Casimir bounds for Ni₉Mn as a three-armed dendrimer

Site 1 is Mn²⁺ (s = 5/2); sites 2…10 are Ni²⁺ (s = 1). H = Σ J Sᵢ·Sⱼ over 9 bonds (model values, cm⁻¹):
J = 8 on 2–5, 2–6, 3–7, 3–8, 4–9, 4–10
J = 4 on 1–2, 1–3, 1–4
Bound E₀, the lowest of its 118,098 energies, by splitting H into solvable pieces.

Bounds, including those in the coupled state's steps, are rounded outwards (lower ones down, upper ones up). Gaps, the slack and its shares come from the printed numbers.

If H is a sum of pieces, E₀ is at least the sum of their lowest eigenvalues. S(A) sums the spins on the sites A, so S(A)² = Σ s(s+1) + 2Σ Sᵢ·Sⱼ. Two such spins of sizes a and b, coupled to c (written a ⊗ b → c), have S(A)·S(B) = [c(c+1) − a(a+1) − b(b+1)]/2. Images are under the 48 symmetries generated by (9 10), (7 8), (3 4)(7 9)(8 10), (5 6) and (2 3)(5 7)(6 8).

Minimizing each bond, E₀ ≥ −3×4×1×(5/2 + 1) − 6×8×1×(1 + 1) = −138. That would need S₂·S(1,5,6) = −3.5 − 2×2 = −7.5, below its minimum −5.5.

A star is a site with some of its neighbours. A linear program shares the couplings among stars:
  4 S₂·S(1,5,6) ≥ −4×1×(9/2 + 1) = −22; likewise S₃·S(1,7,8) and S₄·S(1,9,10)
  4 S₂·S(5,6) ≥ −4×1×(2 + 1) = −12; likewise S₃·S(7,8) and S₄·S(9,10)
Pairs in several pieces get their full J: 2×4 = 8 on 2–5 (and pairs equivalent by symmetry). So E₀ ≥ −3×22 − 3×12 = −102.

Any state's mean energy bounds E₀ from above. A collinear state with 2, 3, 4 down satisfies every bond and gives −3×10 − 6×8 = −78. In a coupled state Sᵢ acts as gᵢS(A) (projection theorem), with g = 1 at first. Joining A to B adds the energy K times the product S(A)·S(B), where K = Σ J gᵢgⱼ over the bonds between them:
  Align S(1,9,10) to 9/2: g = 2/9 for s = 1 and 5/9 for s = 5/2.
  Align S(5,6) to 2: g = 1/2.
  Align S(7,8) to 2: g = 1/2.
  S(1,9,10) with S₄, 9/2 ⊗ 1 → 7/2: product (15.75 − 24.75 − 2)/2 = −5.5, K = 4×(5/9) + 2×8×(2/9) = 52/9, energy −286/9; g scales by (24.75 − 5.5)/15.75 = 11/9 and −2/9.
  S(1,4,9,10) with S(7,8), 7/2 ⊗ 2 → 11/2: product (35.75 − 15.75 − 6)/2 = 7, K = 0, energy 0; g scales by (15.75 + 7)/35.75 = 7/11 and 4/11.
  S(1,4,7,8,9,10) with S₃, 11/2 ⊗ 1 → 9/2: product (24.75 − 35.75 − 2)/2 = −6.5, K = 4×(35/81) + 2×8×(2/11) = 4132/891, energy < −30.14365; g scales by (35.75 − 6.5)/24.75 = 13/11 and −2/11.
  S(1,3,4,7,8,9,10) with S(5,6), 9/2 ⊗ 2 → 13/2: product (48.75 − 24.75 − 6)/2 = 9, K = 0, energy 0; g scales by (24.75 + 9)/48.75 = 9/13 and 4/13.
  S(1,3…10) with S₂, 13/2 ⊗ 1 → 11/2: product (35.75 − 48.75 − 2)/2 = −7.5, K = 4×(35/99) + 2×8×(2/13) = 4988/1287, energy < −29.06759.
So E₀ ≤ −286/9 − 30.14365 − 29.06759 < −90.989, with S = 11/2.

method | certified E₀ | relative gap to −96.735
9 bonds | ≥ −138.000 | 43%
+ 16 stars | ≥ −102.000 | 5.4%
+ mixtures of S(A)², S(B)², S(A)·S(B) (0.1 s) | ≥ −102.000 | 5.4%
SDP, ⟨O†O⟩ ≥ 0 for O linear in the spins (7 moments, <0.1 s) | ≥ −146.200 | 51%
SDP, O quadratic (86 moments, <0.1 s) | ≥ −96.892 | 0.16%
collinear | ≤ −78.000 | 19%
coupled | ≤ −90.989 | 5.9%
matrix-product state (25 multiplets kept, S = 11/2, 0.6 s) | ≤ −96.735 | 0

Uncertified ⟨Sᵢ·Sⱼ⟩, averaged over images, in the matrix-product state (coupled state in brackets): −2.55 (−2.84) on 1–2, −1.38 (−1.19) on 2–5. The last split's slack, −96.735 + 102 = 5.265, divides among its pieces by how far their means in that state (from unrounded correlations) exceed their minima:
piece | mean | minimum | share with images
4 S₂·S(5,6) | −11.02 | −12 | 56%
4 S₂·S(1,5,6) | −21.23 | −22 | 44%